Counting the bound states of the well r e^(−r) + 4r e^(−2r)

In the continuum in three dimensions, H = −∇² + V(r) (ħ = 1, mass ½), with V(r) = −30(r e^(−r) + 4r e^(−2r)). For E = 0, −6 and −15, limit the number N(ℓ) of levels below E with angular momentum ℓ, and the total Σ(2ℓ + 1)N(ℓ).

Limits and their constants are rounded outwards to the digits shown (lower ones down, upper ones up), before being turned into whole counts. The tables' limits and the percentages come from the printed numbers.

In t = ln r, N(ℓ) counts the levels of −d²/dt² − q below −λ², where λ = ℓ + ½ and q = r²(E − V). At E = 0, q = 30r³(1 + 4e^(−r))e^(−r), which peaks at r ≈ 2.4. As q ≤ 51.3 ≤ 7.5², only ℓ ≤ 6 can count (Hardy). Each nodal interval needs its own share of ∫q₊^p dt, where q₊ = max(q, 0) (Bargmann for p = 1, otherwise Glaser–Martin–Grosse–Thirring):
∫q₊ dt = 90, times 1/2, gives N ≤ 45.00/λ
∫q₊² dt = 711625/216 ≈ 3294.6, times 3/16, gives N ≤ 617.8/λ³
∫q₊⁴ dt ≈ 6190500, times 945/8192, gives N ≤ 714200/λ⁷
Solvable wells in t, with y ∝ r^b, give both limits. Morse's c + A(2y − y²) has ⌈(√A − √(λ² − c))/|b| − ½⌉ levels. Pöschl and Teller's c + Ay/(1 + y)² has ⌈(√(A + b²/4) − 2√(λ² − c))/b − ½⌉ levels. A negative count means none. Interval arithmetic proves:
(a) Aimed at ℓ = 4, y = √(r/2.5) allows q ≥ −111.22 + 160(2y − y²), so N ≥ ⌈24.798 − 2√(λ² + 111.22)⌉.
(b) Aimed at ℓ = 0, y = (r/2)² allows q ≥ −6.64 + 208y/(1 + y)², so N ≥ ⌈6.728 − √(λ² + 6.64)⌉.
(c) Aimed at ℓ = 4, y = (r/2.3)² allows q ≤ 208y/(1 + y)², so N ≤ ⌈6.729 − λ⌉.
(d) Aimed at ℓ = 0, y = (r/2.1)^(5/2) allows q ≤ 0.1 + 304y/(1 + y)², so N ≤ ⌈6.493 − 4√(λ² − 0.1)/5⌉.
The table has the three integral limits that depend on λ, which are to be rounded down, and the lettered ones, which are to be rounded up. Then come the range that all the limits prove, and the true N from a validated node count.
ℓ | p=1 | p=2 | p=4 | (a) | (b) | (c) | (d) | proved | N
0 | 90.0 | 4950 | 91500000 | 3.68 | 4.10 | 6.23 | 6.19 | 5–7 | 5
1 | 30.0 | 184 | 41900 | 3.49 | 3.74 | 5.23 | 5.32 | 4–6 | 5
2 | 18.0 | 39.6 | 1180 | 3.12 | 3.13 | 4.23 | 4.51 | 4–5 | 4
3 | 12.9 | 14.5 | 112 | 2.57 | 2.38 | 3.23 | 3.71 | 3–4 | 3
4 | 10.0 | 6.78 | 19.2 | 1.86 | 1.54 | 2.23 | 2.91 | 2–3 | 3
5 | 8.19 | 3.72 | 4.70 | 1.009 | 0.65 | 1.23 | 2.11 | 2 | 2
6 | 6.93 | 2.25 | 1.46 | 0.02 | −0.27 | 0.23 | 1.30 | 1 | 1
The total, 123, is bracketed by 5 + 12 + 20 + 21 + 18 + 22 + 13 = 111 and 7 + 18 + 25 + 28 + 27 + 22 + 13 = 140. For ℓ ≤ 6, Bargmann alone allows 610, and all the integrals 454. Numerically, as λ rises from ½, N drops at λ ≈ 2.028, 3.349, 4.542, 5.646 and 6.678. These have Σλ ≈ 22.243 and Σλ³ ≈ 617.39, which are 49% and 99.9% of their Lieb–Thirring limits, 45.00 and 617.8.

At E = −6, q = −6r² + 30r³e^(−r) + 120r³e^(−2r), which peaks at r ≈ 1.6 and vanishes at 0.0432 and 2.87. As q ≤ 29.49 ≤ 5.5², only ℓ ≤ 4 can count. The integrals are about 35.876, 757.05 and 470350, so N ≤ 17.94/λ, 142.0/λ³ and 54260/λ⁷.
(a) Aimed at ℓ = 3, y = r/1.6 allows q ≥ −25.18 + 54(2y − y²), so N ≥ ⌈6.848 − √(λ² + 25.18)⌉.
(b) Aimed at ℓ = 0, y = (r/1.7)^(3/2) allows q ≥ −2.91 + 31(2y − y²), so N ≥ ⌈3.211 − 2√(λ² + 2.91)/3⌉.
(c) Aimed at ℓ = 3, y = (r/1.5)³ allows q ≤ 2.96 + 112y/(1 + y)², so N ≤ ⌈3.063 − 2√(λ² − 2.96)/3⌉ for λ² > 2.96.
(d) Aimed at ℓ = 0, y = (r/1.3)³ allows q ≤ 0.07 + 156y/(1 + y)², so N ≤ ⌈3.694 − 2√(λ² − 0.07)/3⌉.
ℓ | p=1 | p=2 | p=4 | (a) | (b) | (c) | (d) | proved | N
0 | 35.9 | 1140 | 6950000 | 1.80 | 2.02 | none | 3.42 | 3–4 | 3
1 | 11.96 | 42.1 | 3180 | 1.61 | 1.69 | none | 2.71 | 2–3 | 2
2 | 7.18 | 9.09 | 88.9 | 1.24 | 1.19 | 1.86 | 2.04 | 2 | 2
3 | 5.13 | 3.32 | 8.44 | 0.72 | 0.61 | 1.04 | 1.37 | 1–2 | 1
4 | 3.99 | 1.56 | 1.46 | 0.10 | 0.002 | 0.30 | 0.70 | 1 | 1
The total, 35, is bracketed by 3 + 6 + 10 + 7 + 9 = 35 and 4 + 9 + 10 + 14 + 9 = 46.

At E = −15, q = −15r² + 30r³e^(−r) + 120r³e^(−2r), which peaks at r ≈ 1.1 and vanishes at 0.125 and 1.79. As q ≤ 12.91 ≤ 4.5², only ℓ ≤ 3 can count. The integrals are about 12.817, 117.94 and 13957, so N ≤ 6.409/λ, 22.12/λ³ and 1611/λ⁷.
(a) Aimed at ℓ = 2, y = r/1.1 allows q ≥ −21.77 + 34(2y − y²), so N ≥ ⌈5.330 − √(λ² + 21.77)⌉.
(b) Aimed at ℓ = 0, y = (r/1.2)² allows q ≥ −0.56 + 13(2y − y²), so N ≥ ⌈1.302 − √(λ² + 0.56)/2⌉.
(c) Aimed at ℓ = 2, y = (r/1.1)⁴ allows q ≤ 2.7 + 44y/(1 + y)², so N ≤ ⌈1.233 − √(λ² − 2.7)/2⌉ for λ² > 2.7.
(d) Aimed at ℓ = 0, y = (r/1.1)³ allows q ≤ 0.07 + 52y/(1 + y)², so N ≤ ⌈1.956 − 2√(λ² − 0.07)/3⌉.
ℓ | p=1 | p=2 | p=4 | (a) | (b) | (c) | (d) | proved | N
0 | 12.9 | 177 | 207000 | 0.63 | 0.85 | none | 1.68 | 1–2 | 1
1 | 4.28 | 6.56 | 94.3 | 0.42 | 0.46 | none | 0.98 | 1 | 1
2 | 2.57 | 1.42 | 2.64 | 0.03 | −0.01 | 0.30 | 0.30 | 1 | 1
3 | 1.84 | 0.52 | 0.26 | −0.51 | −0.49 | −0.31 | −0.37 | 0 | 0
The total, 9, is bracketed by 1 + 3 + 5 = 9 and 2 + 3 + 5 = 10.